Temple's bound with a proved gap for 9H-purine in the Hubbard model

The molecule is C₅H₄N₄, with the SMILES c1ncc2nc[nH]c2n1. Its nine heavy atoms, numbered in that order, have one π orbital each, and the 10 bonds are 1–2–…–9, 1–9 and 4–8. The Hamiltonian is H = −t Σ hᵢⱼ + Σ εᵢnᵢ + U Σ nᵢ↑nᵢ↓, where hᵢⱼ = Σσ (c†ᵢσ cⱼσ + h.c.) hops along a bond. Here t = 1 and U = 0.5, so energies are in units of t. The site energy εᵢ is −0.5 on nitrogens 2, 5 and 9, −1.75 on nitrogen 7, and 0 elsewhere.

With 10 π electrons and total spin 0, this finite lattice model has 5,292 multiplets, with energies E₀ ≤ E₁ ≤ …. We bound E₀ from both sides, using only products of the Hamiltonian with vectors.

Bounds are rounded outwards: lower ones (including Temple's ρ) down, and upper ones (the mean energies) up. Differences and percentages come from the printed numbers.

Temple's inequality says that a state with mean energy m and variance σ² gives E₀ ≥ m − σ²/(ρ − m), provided that m < ρ ≤ E₁. It follows from ⟨(H − E₀)(H − ρ)⟩ ≥ 0. A Ritz value for E₁ is an upper bound, so it can't serve as ρ. But the repulsion is positive, so no level Eⱼ falls as U grows, with the site energies held fixed, and at U = 0 all are known. The Hückel levels are −2.8529, −2.0227, −1.5772, −1.1051, −0.7386, 0.7057, 1.0159, 1.2949 and 2.0300. Listing their occupations from the lowest up, the free singlets begin:

level | occupations | energy
E₀ | 22222 | −16.5930
E₁ | 222211 | −15.1487
E₂ | 2222101 | −14.8385
E₃ | 222121 | −14.7822
E₄ | 22221001 | −14.5595
E₅ | 2221201 | −14.4720

The free E₁ gives ρ = −15.149, but at U = 0.5 the best trial state has m = −15.160006, which leaves little room. So start from E₄ ≥ −14.560 and raise U in steps, with the start and the steps planned from the numerical low spectrum up to the final U. Eⱼ ≥ x means that at most j levels lie below x, so finding i of them in a window under x leaves at most j − i below the window, there and at all larger U. Residuals verify each value to 10⁻⁴ (0.03 s in all, without the planning).

U | known | eigenvalues found below that | conclusion
0.05 | E₄ ≥ −14.560 | −14.6359, −14.6866 | E₂ ≥ −14.687
0.15 | E₂ ≥ −14.687 | −14.6934 | E₁ ≥ −14.694

So ρ = −14.694 is valid at U = 0.5, whereas such a chain from E₂ is estimated to end near −14.85. The trial states are Lanczos vectors grown from the free ground singlet, which has Σ⟨nᵢ↑nᵢ↓⟩ = 0.189 + 0.376 + 0.195 + 0.265 + 0.442 + 0.171 + 0.714 + 0.203 + 0.386 = 2.941, and so m ≈ −16.5930 + 0.5×2.941. The tridiagonal matrix begins with −15.12, −9.62, −8.97, −6.76, −5.98 on its diagonal and 0.43, 1.66, 2.68, 3.91 beside it. Lehmann's bound is Temple's for the vector of the same Krylov space that makes it highest. Widths are shares of the 0.0380 that m gains in all.

Lanczos steps | m ≥ E₀ | σ² | ρ − m | Temple | width | Lehmann | width
0 | −15.122 | 0.188 | 0.428 | −15.57 | 1179% | −15.57 | 1179%
1 | −15.156 | 0.0168 | 0.462 | −15.193 | 97% | −15.190 | 89%
2 | −15.1592 | 0.00373 | 0.4652 | −15.1673 | 21% | −15.1656 | 17%
3 | −15.1597 | 0.00112 | 0.4657 | −15.1622 | 6.6% | −15.1615 | 4.7%
4 | −15.15994 | 0.000362 | 0.46594 | −15.16072 | 2.1% | −15.16046 | 1.4%
6 | −15.160000 | 0.000043 | 0.466000 | −15.160093 | 0.24% | −15.160061 | 0.16%
8 | −15.160006 | 0.0000061 | 0.466006 | −15.160020 | 0.037% | −15.160015 | 0.024%

Taking E₀ ≈ −15.160006, after no steps the upper bound is off by 0.038 and Temple's by 0.41. The inequality allows the admixed states to sit at ρ, 0.466 above E₀, while their typical excitation energy σ²/(m − E₀) is 0.188/0.038 ≈ 4.9. The numerical E₁ ≈ −13.661 in place of ρ would narrow Temple's last bracket by a factor of 3.22. Temple's last bound is −15.160020, and Lehmann's best gives −15.160015 ≤ E₀ ≤ −15.160006. This singlet is nondegenerate, with the next at least 0.466006 higher.